Spectral gap of a quantum graph with seven vertices and 15 wires

The wires are AB, AC, AD, AF, BC, BE, BF, BG, CD, CF, CG, DF, DG, EF, EG of length 1. The Hamiltonian is −d²/dx², with ψ continuous and outgoing slopes that add up to zero at each vertex, so λ₁ = 0. Bound the gap λ₂. How far does it fall when a wire is cut at its midpoint?

Bounds are rounded outwards (lower ones down, upper ones up). Percentages and ratios come from the printed bounds.

No single cut disconnects the graph, so rearrangement compares it with a ring of the same length 15: λ₂ ≥ 4π²/225 ≥ 0.175.

From above, take ψ linear on each wire, with A = −7, B = 4, C = −4, D = −6, E = 11, F = −1, G = 5.

wire | ℓ | ∫ψ′² | ∫ψ | ∫ψ²
AB | 1 | 121 | −3/2 | 37/3
AC | 1 | 9 | −11/2 | 31
AD | 1 | 1 | −13/2 | 127/3
AF | 1 | 36 | −4 | 19
BC | 1 | 64 | 0 | 16/3
BE | 1 | 49 | 15/2 | 181/3
BF | 1 | 25 | 3/2 | 13/3
BG | 1 | 1 | 9/2 | 61/3
CD | 1 | 4 | −5 | 76/3
CF | 1 | 9 | −5/2 | 7
CG | 1 | 81 | 1/2 | 7
DF | 1 | 25 | −7/2 | 43/3
DG | 1 | 121 | −1/2 | 31/3
EF | 1 | 144 | 5 | 37
EG | 1 | 36 | 8 | 67
all | 15 | 726 | −2 | 363

With its mean removed, λ₂ ≤ 726/(363 − (−2)²/15) = 10890/5441 ≤ 2.002.

On all such functions, ∫ψ′² − 1.8∫ψ² has the diagonal (1.6, 2, 2, 1.6, 1.2, 2, 1.6) and the off-diagonals −1.3 for ℓ = 1. Of its pivots 1.60, 0.944, −4.94, 4.41, 0.786, 5.95, 1.32, one is negative, so these functions' gap exceeds 1.8. The rest of a general ψ vanishes at the vertices, adds its energy without a cross term, and costs at least π². By Cauchy–Schwarz, 1/λ₂ ≤ 1/1.8 + 1/π², so λ₂ ≥ 1.522. Dividing the wires into equal elements, the same two arguments give:

length | nodes | lower | upper | width/upper | time
1 | 7 | 1.66 | 2.00 | 17% | <1 ms
1/2 | 22 | 1.722 | 1.801 | 4.4% | 1 ms
1/4 | 52 | 1.733 | 1.753 | 1.1% | 2 ms
1/8 | 112 | 1.7362 | 1.7411 | 0.28% | 7 ms

On a wire of length ℓ, a solution of energy k² is fixed by its end values, which allows an exact count. The number of levels below k² is Σ⌊kℓ/π⌋ plus the number of negative Gaussian pivots of the vertex matrix with diagonal Σ cot kℓ and off-diagonals −1/sin kℓ.

Here every kℓ is below π, so only the pivots count.

k | pivots, A to G | count
1.3179 | 1.03, 0.260, −16.1, 2.43, 0.329, 3.23, 0.0032 | 1
1.318 | 1.03, 0.259, −16.2, 2.43, 0.329, 3.23, −0.00010 | 2

The count alone gives 1.73686 ≤ λ₂ ≤ 1.73713, and its lower bound is 9.9 times the first one.

A cut only removes a constraint, so it cannot raise λ₂. The same count is repeated for each wire.

cut | trial ψ at its vertices | new λ₂ ≥ | new λ₂ ≤ | change of midpoint
EF | 11, −1 | 1.0734 | 1.0735 | −38%
AB | −7, 4 | 1.2192 | 1.2193 | −30%
DG | −6, 5 | 1.1302 | 1.1303 | −35%
CG | −4, 5 | 1.2663 | 1.2664 | −27%
BC | 4, −4 | 1.3782 | 1.3783 | −21%
BE | 4, 11 | 1.2814 | 1.2815 | −26%
AF | −7, −1 | 1.4407 | 1.4408 | −17%
EG | 11, 5 | 1.1950 | 1.1951 | −31%
BF | 4, −1 | 1.4865 | 1.4866 | −14%
DF | −6, −1 | 1.3618 | 1.3619 | −22%
AC | −7, −4 | 1.5326 | 1.5327 | −12%
CF | −4, −1 | 1.5431 | 1.5432 | −11%
CD | −4, −6 | 1.5855 | 1.5856 | −8.7%
AD | −7, −6 | 1.4581 | 1.4582 | −16%
BG | 4, 5 | 1.4400 | 1.4401 | −17%

Among these, the largest fall is 38%, for EF.